Local energies for Rydberg atoms with blockade on a graph of five sites and six bonds

The bonds ⟨ij⟩ are 1–2, 1–3, 2–3, 2–4, 3–4, 4–5. Each atom is 0 or 1 (excited, at energy δ), and bonded atoms are never both excited. Each allowed flip has amplitude −g. Enclose the lowest eigenvalue E₀ for
  (a) g = 1 on site 5 and 2 elsewhere; δ = 1 on site 5, 2 on sites 1, 4 and −1 elsewhere
  (b) g = 1; δ = −1
  (c) g = 2 on sites 1, 4 and 1 elsewhere; δ = 0 on site 1, 4 on site 5 and −2 elsewhere

Bounds are rounded outwards (lower ones down, upper ones up). Percentages come from the rounded numbers as printed.

(a) No off-diagonal element is positive, so by Perron–Frobenius some ground state is nonnegative and has every symmetry. Up to the site permutation (2 3), the amplitudes (with their weights) are ψ₁ on 00000 (1), ψ₂ on 10000 (1), ψ₃ on 01000 (2), ψ₄ on 00010 (1), ψ₅ on 00001 (1), ψ₆ on 10010 (1), ψ₇ on 10001 (1), ψ₈ on 01001 (2). The weight w counts the configurations that share an amplitude. H is symmetric for the squared norm Σ wψ², and ⟨H⟩ = Σ wψ(Hψ)/Σ wψ². On the amplitudes, H acts as
  (Hψ)₁ = −2ψ₂ − 4ψ₃ − 2ψ₄ − ψ₅
  (Hψ)₂ = −2ψ₁ + 2ψ₂ − 2ψ₆ − ψ₇
  (Hψ)₃ = −2ψ₁ − ψ₃ − ψ₈
  (Hψ)₄ = −2ψ₁ + 2ψ₄ − 2ψ₆
  (Hψ)₅ = −ψ₁ + ψ₅ − 2ψ₇ − 4ψ₈
  (Hψ)₆ = −2ψ₂ − 2ψ₄ + 4ψ₆
  (Hψ)₇ = −ψ₂ − 2ψ₅ + 3ψ₇
  (Hψ)₈ = −ψ₃ − 2ψ₅
The row sums are −9, −3, −4, −2, −6, 0, 0, −3, so E₀ ≥ −9 (Gershgorin).

For any positive ψ, the lowest level is a weighted average of the entry-by-entry ratios Hψ/ψ, as the overlap of ψ with that nonnegative ground state shows. So the least ratio is a lower bound (Barta), while ⟨H⟩ is an upper bound. ψ = (5, 2, 3, 2, 3, 1, 1, 2) gives Hψ = (−23, −9, −15, −8, −12, −4, −5, −9), with ratios −4.6, −4.5, −5, −4, −4, −4, −5, −4.5. The least gives E₀ ≥ −5, and ⟨H⟩ = (−115 − 18 − 90 − 16 − 36 − 4 − 5 − 36)/(25 + 4 + 18 + 4 + 9 + 1 + 1 + 8) = −32/7 ≤ −4.5714.

ψ = (20, 8, 13, 8, 10, 4, 4, 7) gives Hψ = (−94, −36, −60, −32, −46, −16, −16, −33), with ratios of about −4.7, −4.5, −4.62, −4, −4.6, −4, −4, −4.71. The least gives E₀ ≥ −33/7 ≥ −4.7143, and ⟨H⟩ = (−1880 − 288 − 1560 − 256 − 460 − 64 − 64 − 462)/(400 + 64 + 338 + 64 + 100 + 16 + 16 + 98) = −2517/548 ≤ −4.5930.

Hence −4.7143 ≤ E₀ ≤ −4.5930, a gap of 3.4% of the trial energy's depth below the best unsymmetrized configuration (at −1). Numerically (uncertified) E₀ ≈ −4.5996, so the lower bound has 95% of the slack.

(b) Now
  (Hψ)₁ = −ψ₂ − 2ψ₃ − ψ₄ − ψ₅
  (Hψ)₂ = −ψ₁ − ψ₂ − ψ₆ − ψ₇
  (Hψ)₃ = −ψ₁ − ψ₃ − ψ₈
  (Hψ)₄ = −ψ₁ − ψ₄ − ψ₆
  (Hψ)₅ = −ψ₁ − ψ₅ − ψ₇ − 2ψ₈
  (Hψ)₆ = −ψ₂ − ψ₄ − 2ψ₆
  (Hψ)₇ = −ψ₂ − ψ₅ − 2ψ₇
  (Hψ)₈ = −ψ₃ − ψ₅ − 2ψ₈
The row sums are −5, −4, −3, −3, −5, −4, −4, −4, so E₀ ≥ −5.

ψ = (5, 5, 3, 3, 6, 4, 5, 4) gives Hψ = (−20, −19, −12, −12, −24, −16, −21, −17), with ratios −4, −3.8, −4, −4, −4, −4, −4.2, −4.25. The least gives E₀ ≥ −17/4 = −4.25, and ⟨H⟩ = (−100 − 95 − 72 − 36 − 144 − 64 − 105 − 136)/(25 + 25 + 18 + 9 + 36 + 16 + 25 + 32) = −376/93 ≤ −4.0430.

ψ = (14, 13, 9, 8, 18, 10, 15, 13) gives Hψ = (−57, −52, −36, −32, −73, −41, −61, −53), with ratios of about −4.07, −4, −4, −4, −4.06, −4.1, −4.07, −4.08. The least gives E₀ ≥ −41/10 = −4.1, and ⟨H⟩ = (−798 − 676 − 648 − 256 − 1314 − 410 − 915 − 1378)/(196 + 169 + 162 + 64 + 324 + 100 + 225 + 338) = −6395/1578 ≤ −4.0525.

Hence −4.1 ≤ E₀ ≤ −4.0525, a gap of 2.3% of the trial energy's depth below the best unsymmetrized configuration (at −2). Numerically E₀ ≈ −4.0529, so the lower bound has over 99% of the slack.

(c) Now
  (Hψ)₁ = −2ψ₂ − 2ψ₃ − 2ψ₄ − ψ₅
  (Hψ)₂ = −2ψ₁ − 2ψ₆ − ψ₇
  (Hψ)₃ = −ψ₁ − 2ψ₃ − ψ₈
  (Hψ)₄ = −2ψ₁ − 2ψ₄ − 2ψ₆
  (Hψ)₅ = −ψ₁ + 4ψ₅ − 2ψ₇ − 2ψ₈
  (Hψ)₆ = −2ψ₂ − 2ψ₄ − 2ψ₆
  (Hψ)₇ = −ψ₂ − 2ψ₅ + 4ψ₇
  (Hψ)₈ = −ψ₃ − ψ₅ + 2ψ₈
The row sums are −7, −5, −4, −6, −1, −6, 1, 0, so E₀ ≥ −7.

ψ = (5, 5, 2, 6, 1, 6, 1, 1) gives Hψ = (−27, −23, −10, −34, −5, −34, −3, −1), with ratios of about −5.4, −4.6, −5, −5.67, −5, −5.67, −3, −1. The least gives E₀ ≥ −17/3 ≥ −5.6667, and ⟨H⟩ = (−135 − 115 − 40 − 204 − 5 − 204 − 3 − 2)/(25 + 25 + 8 + 36 + 1 + 36 + 1 + 2) = −354/67 ≤ −5.2835.

ψ = (11, 10, 4, 15, 2, 15, 2, 1) gives Hψ = (−60, −54, −20, −82, −9, −80, −6, −4), with ratios of about −5.45, −5.4, −5, −5.47, −4.5, −5.33, −3, −4. The least gives E₀ ≥ −82/15 ≥ −5.4667, and ⟨H⟩ = (−660 − 540 − 160 − 1230 − 18 − 1200 − 12 − 8)/(121 + 100 + 32 + 225 + 4 + 225 + 4 + 2) = −3828/713 ≤ −5.3688.

Hence −5.4667 ≤ E₀ ≤ −5.3688, a gap of 2.9% of the trial energy's depth below the best unsymmetrized configuration (at −2). Numerically E₀ ≈ −5.3780, so the lower bound has 91% of the slack.